The one-dimensional soft-Coulomb model of [He–H–H]⁺

Three electrons on a continuous line repel by w(r) = 1/√(r² + 0.25), in atomic units. Fixed nuclei of charges 2, 1 and 1 at x = −2, 0.5 and 2 attract each with v(x) = −2/√((x + 2)² + 0.25) − 1/√((x − 0.5)² + 0.25) − 1/√((x − 2)² + 0.25). E is the lowest doublet, and E′ the lowest quartet. Nuclear repulsion is not included.

Bounds, including those on v and orbital energies, are rounded outwards (lower ones down, upper ones up). Gaps come from the printed numbers.

Cutting the line at ±10 with Neumann conditions can only lower E, and v ≥ −0.428 outside. With one, two or three electrons out there, their repulsion dropped and the rest bounded as below, the energy is at least −5.795 − 0.428 = −6.223, −3.365 − 2 × 0.428 = −4.221 or −3 × 0.428 = −1.284. So a lower bound for |x| < 10 holds on the whole line, up to −6.223.

At the nuclei, v(−2) = −4 − 1/√6.5 − 1/√16.25 = −4.640, v(0.5) = −2/√6.5 − 2 − 1/√2.5 = −3.417 and v(2) = −2/√16.25 − 1/√2.5 − 2 = −3.129. Inside the cuts, orbitals 1 to 5 have energies of at least −3.365, −2.774, −2.072, −1.534, −1.026. Dropping w gives E ≥ −2 × 3.365 − 2.774 = −9.504.

A preliminary trial state gives E ≤ −7.47. Bazley's inequality w ≥ P[P(w + c)⁻¹P]⁻¹P − c holds for any projection P and shift c > 0. If P keeps the orbital products with energy under the cutoff −7.47 + 3c, all others stay at or above −7.47, and a finite matrix gives the bound. Projected singly, the pairs in the orbitals (1,1,2), even or odd under exchange, would trade means for harmonic means:
pair | number | ⟨w⟩ | 1/⟨1/(w + 0.15)⟩ − 0.15
(1,1) even | 1 | 1.321 | 1.123
(1,2) odd | 1.5 | 0.458 − 0.056 ≈ 0.402 | 0.362
(1,2) even | 0.5 | 0.458 + 0.056 ≈ 0.514 | 0.398
First order is about −9.504 + 1.321 + 1.5 × 0.402 + 0.5 × 0.514 ≈ −7.323. The cutoff −7.02 keeps 18 doublets and gives −7.563. The best trial state's main configurations in the first eight orbitals have these uncertified weights.
orbitals | energy | in that matrix's lowest state | in the best trial state
(1,1,2) | −2 × 3.365 − 2.774 = −9.504 | 0.8941 | 0.8631
(1,1,3) | −2 × 3.365 − 2.072 = −8.802 | 0.0852 | 0.0906
(1,2,4) | −3.365 − 2.774 − 1.534 = −7.673 | 0.0079 | 0.0100
(1,2,2) | −3.365 − 2 × 2.774 = −8.913 | 0.0032 | 0.0088
(1,2,5) | −3.365 − 2.774 − 1.026 = −7.165 | 0.0029 | 0.0058
(1,1,4) | −2 × 3.365 − 1.534 = −8.264 | 0.0031 | 0.0038
(1,2,3) | −3.365 − 2.774 − 2.072 = −8.211 | 0.0016 | 0.0024
all others | – | 0.0020 | 0.0155

Rayleigh–Ritz with walls at ±10 gives upper bounds, and gaps are relative to w's effect, 2.02.
c | cutoff | Neumann states | lower | upper | gap | time
0.15 | −7.02 | 18 | −7.57 | −7.44 | 6.4% | 30 ms
0.5 | −5.97 | 51 | −7.523 | −7.465 | 2.9% | 30 ms
1 | −4.47 | 162 | −7.500 | −7.477 | 1.1% | 50 ms
2 | −1.47 | 811 | −7.4885 | −7.4818 | 0.33% | 0.32 s
So −7.4885 ≤ E ≤ −7.4818. Removing electrons in turn (the least spin is lowest, by Lieb–Mattis) leaves [He–H–H]²⁺ in [−5.79407, −5.79405], costing 1.68773 to 1.69445, then [He–H–H]³⁺ in [−3.36475, −3.36474], costing 2.42930 to 2.42933.

The same method encloses the other state.
state | bound without w (inside the cuts) | main orbitals and weight | lower | upper | minus E
lowest quartet | −8.211 | (1,2,3), 94% | −6.83867 | −6.83795 | [0.64313, 0.65055]

Moving the three nuclei gives:
spacings | nuclear repulsion | that plus E | E′ − E
1.5, 0.5 | w(0.5) + 2w(1.5) + 2w(2) = 3.6493 | [−5.3939, −5.3858] | [1.3205, 1.3340]
2, 1 | w(1) + 2w(2) + 2w(3) = 2.5222 | [−5.6066, −5.6001] | [0.8938, 0.9039]
2.5, 1.5 | w(1.5) + 2w(2.5) + 2w(4) = 1.91306 | [−5.5755, −5.5687] | [0.64313, 0.65055]
3, 2 | w(2) + 2w(3) + 2w(5) = 1.5407 | [−5.494, −5.481] | [0.48190, 0.49576]
4, 3 | w(3) + 2w(4) + 2w(7) = 1.1099 | [−5.358, −5.331] | [0.29841, 0.32568]
So along this path the total has a local minimum between (1.5, 0.5) and (2.5, 1.5).